A particle in a convex pentagon

The vertices are A(0, 0), B(2, 0), C(7, 2), D(5, 3) and E(0, 3). Bound the lowest eigenvalue λ of the continuum −∇² with hard walls.

Bounds are rounded outwards (lower ones down, upper ones up), and mean energies are rounded up. Gaps and errors come from the printed bounds.

Each side has a linear function d that vanishes on it, and a point's distance from it is d/|∇d|.

side | function | length | value at (3/2, 3/2) | length/distance
AB | d₁ = y | 2 | 3/2 | 4/3
BC | d₂ = 5y + 4 − 2x | √29 | 17/2 | 58/17
CD | d₃ = 11 − x − 2y | √5 | 13/2 | 10/13
DE | d₄ = 3 − y | 5 | 3/2 | 10/3
EA | d₅ = x | 3 | 3/2 | 2

The area is S = 15, the perimeter P = 17.621, and the last column adds up to Q = 10.848. As d₁ + d₄ = 3, the inradius is R ≤ 3/(1 + 1) ≤ 1.500. With j = 2.4048255… the first zero of J₀, the classical inequalities for convex regions give:

name | inequality | bound
Hersch | λ ≥ (π/2R)² | 1.096
Makai | λ ≥ (πP/4S)² | 0.8512
Faber–Krahn | λ ≥ πj²/S | 1.211
Pólya–Szegő | λ ≤ j²Q/2S | 2.092
Pólya | λ ≤ (πP/2S)² | 3.406

Next, |∇ψ|² = (1/3)(∂xψ)² + (2/21)(∂xψ + 3∂yψ)² + (1/7)(2∂xψ − ∂yψ)². The longest chords in these directions are 7×(1, 0) (between C and (0, 2)), 1×(1, 3) (between B and (3, 3)) and (19/9)×(2, −1) (between E and (38/9, 8/9)). On a chord t×v, the squared derivative along v costs at least π²/t², so λ ≥ π²(1/147 + 2/21 + 81/2527) ≥ 1.323.

Barta's bound is the infimum of −∇²φ/φ for a positive φ. With φ = d₁^0.1 d₂^0.9 d₄ d₅^0.8 that ratio is

0.09/d₁² + 2.61/d₂² + 0.16/d₅² − 0.9/(d₁d₂) + 0.2/(d₁d₄) + 9/(d₂d₄) + 2.88/(d₂d₅).

Exact Bernstein coefficients on 13 triangles show it to be at least 1.08. At (1.6, 1.6), where d = (1.6, 8.8, 6.2, 1.4, 1.6), it is 1.092. This bound is below Faber–Krahn's.

Crouzeix–Raviart elements prove λ₂ ≥ 2.91, so Temple's bound is mean − variance/(2.91 − mean). The trial states are d₁d₂d₃d₄d₅ times a polynomial. The mean energy and variance below belong to the polynomial that is best for Temple, and Rayleigh's upper bound has its own.

degree | terms | mean | variance | Temple | Rayleigh | gap/Rayleigh | time
0 | 1 | 1.866 | 1.373 | 0.550 | 1.866 | 71% | 7 ms
1 | 3 | 1.838 | 1.12 | 0.793 | 1.812 | 56% | 10 ms
2 | 6 | 1.787 | 0.874 | 1.008 | 1.753 | 42% | 8 ms
4 | 15 | 1.793 | 0.657 | 1.204 | 1.734 | 31% | 20 ms
6 | 28 | 1.825 | 0.541 | 1.326 | 1.728 | 23% | 30 ms
8 | 45 | 1.852 | 0.47505 | 1.402 | 1.7257 | 19% | 30 ms

Lehmann–Goerisch with 581 quintic finite-element functions gives 1.723998 ≤ λ ≤ 1.723999. Measured from the latter, Temple's error at degree 8 is about 190 times Rayleigh's. At B, with 158.2°, ψ grows as r^1.14, but these polynomials as r².